Is there a gap in a qubit chain with the moves 010 ↔ 111 and 011 ↔ 100?

Each site of an infinite chain has the states |0⟩, |1⟩, and H = Σhᵢ, where hᵢ acts on 3 consecutive sites as P₁ + P₂ + 2P₃, with orthogonal projectors on
P₁: |010⟩ − 3|111⟩
P₂: |011⟩ − |100⟩
P₃: |101⟩
Bound Δ, the infimum of the positive spectrum over all finite defects and domain walls between zero-energy states.

All bounds are rounded outwards (lower ones down, upper ones up). The percentage width comes from the printed bounds, as does the percentage after “at least”, which is rounded down.

Up to period 3, the repeating pattern on which no term acts is 0.

Upper bounds. H maps a finite defect in such patterns only to other shapes and positions of it, and any positive level among these is at least Δ (z is the Bloch phase per step, tried at ±1). A search of hundreds of defects for low levels gave this example:
- …000 10001011 000… reaches more than 1000 shapes. Keeping 3, 10, 40, 200, 1000 of them, always adding the narrowest neighbour (widths up to 8, 8, 8, 9, 12), and minimizing ⟨H²⟩/⟨H⟩, which ignores zero modes, gives Δ ≤ 1.32, 0.207, 0.1857, 0.18491, 0.18469, the last at z = 1.

On 4 sites, h₁+h₂ splits the strings on which it acts into connected classes:
0010 0111 1001: [[1,−3,0], [−3,14,−5], [0,−5,5]]/10, characteristic polynomial x(20x² − 40x + 11), eigenvalues 0, (10 − 3√5)/10, (10 + 3√5)/10
0011 0100 1110: [[5,−5,0], [−5,6,−3], [0,−3,9]]/10, characteristic polynomial x(20x² − 40x + 19), eigenvalues 0, (10 − √5)/10, (10 + √5)/10
0101 1010 1111: [[21,0,−3], [0,21,−3], [−3,−3,18]]/10, eigenvalues 3/2, 21/10, 12/5
0110 1000: [[1,−1], [−1,1]]/2, eigenvalues 0, 1
1011 1100: [[5,−1], [−1,1]]/2, characteristic polynomial x² − 3x + 1, eigenvalues (3 − √5)/2, (3 + √5)/2
1101: 2

On 5 sites, h₁+h₂+h₃ has these lowest classes:
00010 00111 01001 11101: [[1,−3,0,0], [−3,14,−5,0], [0,−5,6,−3], [0,0,−3,29]]/10, characteristic polynomial 100x⁴ − 500x³ + 670x² − 190x + 1, eigenvalues 0.00536, 0.378, 1.67, 2.94
00011 00100 01110 10010 10111 11001: [[5,−5,0,0,0,0], [−5,6,−3,0,0,0], [0,−3,14,−5,0,0], [0,0,−5,6,−3,0], [0,0,0,−3,34,−5], [0,0,0,0,−5,5]]/10, characteristic polynomial 400x⁶ − 2800x⁵ + 6480x⁴ − 6240x³ + 2511x² − 353x + 1, eigenvalues 0.00289, 0.327, 0.437, 1.00, …
00110 01000 11011 11100: [[5,−5,0,0], [−5,6,0,−3], [0,0,25,−5], [0,−3,−5,14]]/10, characteristic polynomial 20x⁴ − 100x³ + 150x² − 70x + 1, eigenvalues 0.0147, 0.919, 1.37, 2.70
01011 01100 10000 10101 11010 11111: [[26,−5,0,0,0,−3], [−5,10,−5,0,0,0], [0,−5,5,0,0,0], [0,0,0,41,0,−3], [0,0,0,0,21,−3], [−3,0,0,−3,−3,27]]/10, eigenvalues 0.160, 1.18, 1.95, 2.52, …
01101 10001 (and 1 more with this spectrum): [[5,−1], [−1,1]]/2, characteristic polynomial x² − 3x + 1, eigenvalues (3 − √5)/2, (3 + √5)/2

Lower bounds. Let εₘ be the least nonzero level of m consecutive terms with open ends. Terms more than 2 apart commute, so their products are ≥ 0, and ‖h‖ ≤ 2. Squaring the block and adding its translates, as Knabe did, then gives Δ ≥ (mεₘ − 2² × 2)/(m − 2), which no length below makes positive. More flexibly, a semidefinite program makes Σᵢⱼhᵢhⱼ/(m − |i − j|) − γΣhᵢ/m + Y⊗1 − 1⊗Y ≥ 0 on the block, where Y acts on the excited states of m − 1 terms, within each class of strings that they connect. Over all translates Y cancels and only distant products are missing, so H² ≥ γH and Δ ≥ γ.
m | largest matrix | εₘ ≥ | in the class of | unknowns in Y | γ | seconds
3 | 6 | 0.00289 | 00011 | 17 | fails (≈ −1.3) | 0.02
4 | 13 | 0.00499 | 000011 | 89 | 0.108 | 0.06
5 | 26 | 0.00510 | 0000011 | 396 | 0.173 | 0.1
6 | 51 | 0.00510 | 00000011 | 1652 | 0.1835 | 2
7 | 102 | 0.00510 | 000000011 | 6579 | 0.18442 | 49
8 | 205 | 0.00510 | 0000000011 | – | not run | 0.1

What mattered at m = 6. Each version of that inequality is limited by a worst block state (uncertified), whose products at distance 0, 1, … add up to about the best γ, in units of its energy. With Y = 0 it has <1, 2, 31, 27, 16, 24% of its energy on successive terms, whereas Y forces equal shares.
version | % of its energy in the leading parts of h | products by distance | γ
Y = 0 | P₁: 59, P₃: 29, P₂: 12 | 1.294, −0.261, −1.683, 0.161, 0.006, 0.0001 | none
no products beyond distance 2 | P₂: 73, P₃: 24, P₁: 3 | 1.240, −0.574, −0.755 | none
full | P₂: 83, P₃: 13, P₁: 4 | 1.126, −0.530, −0.540, 0.119, 0.006, 0.003 | 0.1835

So 0.18442 ≤ Δ ≤ 0.18469, a width of 0.15% of the upper bound. The level ε₈ ≤ 0.00511, with ≈0, ≈0, ≈0, 1, 27, 29, 18, 25% of its energy on successive terms, lies at least 97% below Δ: the ends put it inside the bulk gap.